Dicke model of 20 + 1 qubits with a diamagnetic term

Qubits with Pauli matrices X, Y, Z form groups of N = 20 and 1, and Σₛ sums over group s. They couple to an untruncated mode through q = a + a† and yₛ = ΣₛXᵢ/√Nₛ. In units of a's quantum,
H = a†a + 0.25Σ₁Zᵢ + 0.75Σ₂Zᵢ + 0.1q² + 0.6qy₁ + 0.6qy₂.
Enclose the ground energy E over all spin sectors, and ⟨q²⟩.

Bounds are rounded outwards (lower ones down, upper ones up), and product states' energies are rounded up. Gaps come from the printed numbers.

With |A|² = A†A, a†a = |a − a†|²/4 + q²/4 − 1/2, so the commuting coordinates x = (q, y₁, y₂) have the potential xᵀKx/4, with K = [1.4, 1.2, 1.2; 1.2, 0, 0; 1.2, 0, 0]. The qubits' splittings are Δ = 0.5, 1.5. If each group were an oscillator (Holstein–Primakoff), the squared frequencies would be the eigenvalues of diag(1, 0.5, 1.5)(K + diag(0, 0.5, 1.5)), so z³ − 3.9z² + 1.1825z + 1.3725 = 0 and z ≈ −0.442, 0.902, 3.44. A negative root means that ⟨X⟩ = 0 is unstable at large N, so there is no estimate. A product state with ⟨X⟩ = 0.919, 0.961, and each mode in its best Gaussian state, gives E ≤ −8.6992. Ritz's method on 992 permutation-symmetric states about it gives E ≤ −8.7242, a gain of C ≈ 0.0250.

From below, subtract |A|²/4 for one operator A on each mode and each qubit, as if the ground state were a Gaussian in x.
For a: A = (a − a†) + 1.153q + 1.036y₁ + 0.775y₂. Its commutator leaves (1.153 − 1)/2 = 0.0765.
For a qubit of group 1: A = −icY + 1.127(X − y₁/√20) + (0.203q + 0.294y₁ − 0.297y₂)/√20. Its own X has the weight 1.127 + (0.294 − 1.127)/20 = 1.08535, so c = 0.5/1.08535 ≈ 0.46068 makes the commutator supply 0.25Z. In the sum over the group, Σ(X − y/√N)² = N − y² and its cross terms cancel, so the group costs 20(c² + 1.127²)/4 ≤ 7.4118.
For the single qubit: A = −icY + 0.168q − 0.328y₁ + 2.181y₂, with c = 1.5/2.181. Adding 2.334²(y₂² − 1)/4 = 0 makes its cost (c² + 2.334²)/4 ≤ 1.4802.
Let W's rows be the linear forms in x that end each A. What is left of K is
K + diag(0, 1.127², 2.334²) − WᵀW = [0.001158, 0.000914, 0.000308; 0.000914, 0.002813, −0.000214; 0.000308, −0.000214, 0.001961].
That is positive semidefinite, with the nonzero pivots 0.0012, 0.0021, 0.0018, so E ≥ 0.0765 − 7.4118 − 1.4802 = −8.8155.

With more digits, and with parts of W left out:
restriction | lower bound | gap/C | time
no x in the mode's A (adiabatic) | −9.291 | 23 | 10 ms
W diagonal | −10.028 | 52 | 20 ms
no q in the qubits' A | −8.825 | 4.0 | 20 ms
no y in the mode's A | −9.278 | 22 | 20 ms
no restriction | −8.8067 | 3.3 | 20 ms

Re-optimized squares give H + 0.05q² ≥ −7.9725 and H − 0.05q² ≥ −9.9642. Subtracting E ≤ −8.7242 and dividing shows 15.034 ≤ ⟨q²⟩ ≤ 24.8 in the ground state, where a's vacuum has 1.

With one thing changed, and C taken afresh in each row:
change | product state's ⟨X⟩ | its energy | oscillator estimate | E | gap/C
mode–qubit couplings × 0.25 | 0, 0 | −5.658392 | −5.677781 | [−5.677701, −5.677670] | 0.0016
× 0.5 | 0, 0 | −5.6583 | −5.7562 | [−5.7531, −5.7518] | 0.014
× 0.75 | 0.728, 0.845 | −6.169 | unstable | [−6.340, −6.244] | 1.3
× 1.5 | 0.984, 0.993 | −17.7188 | unstable | [−17.7707, −17.7251] | 7.2
× 2 | 0.995, 0.998 | −30.9813 | unstable | [−31.0115, −30.9836] | 12
each N × 4 | 0.919, 0.961 | −35.071 | unstable | [−35.176, −35.095] | 3.4
each N × 20 | 0.919, 0.961 | −175.725 | unstable | [−175.828, −175.749] | 3.3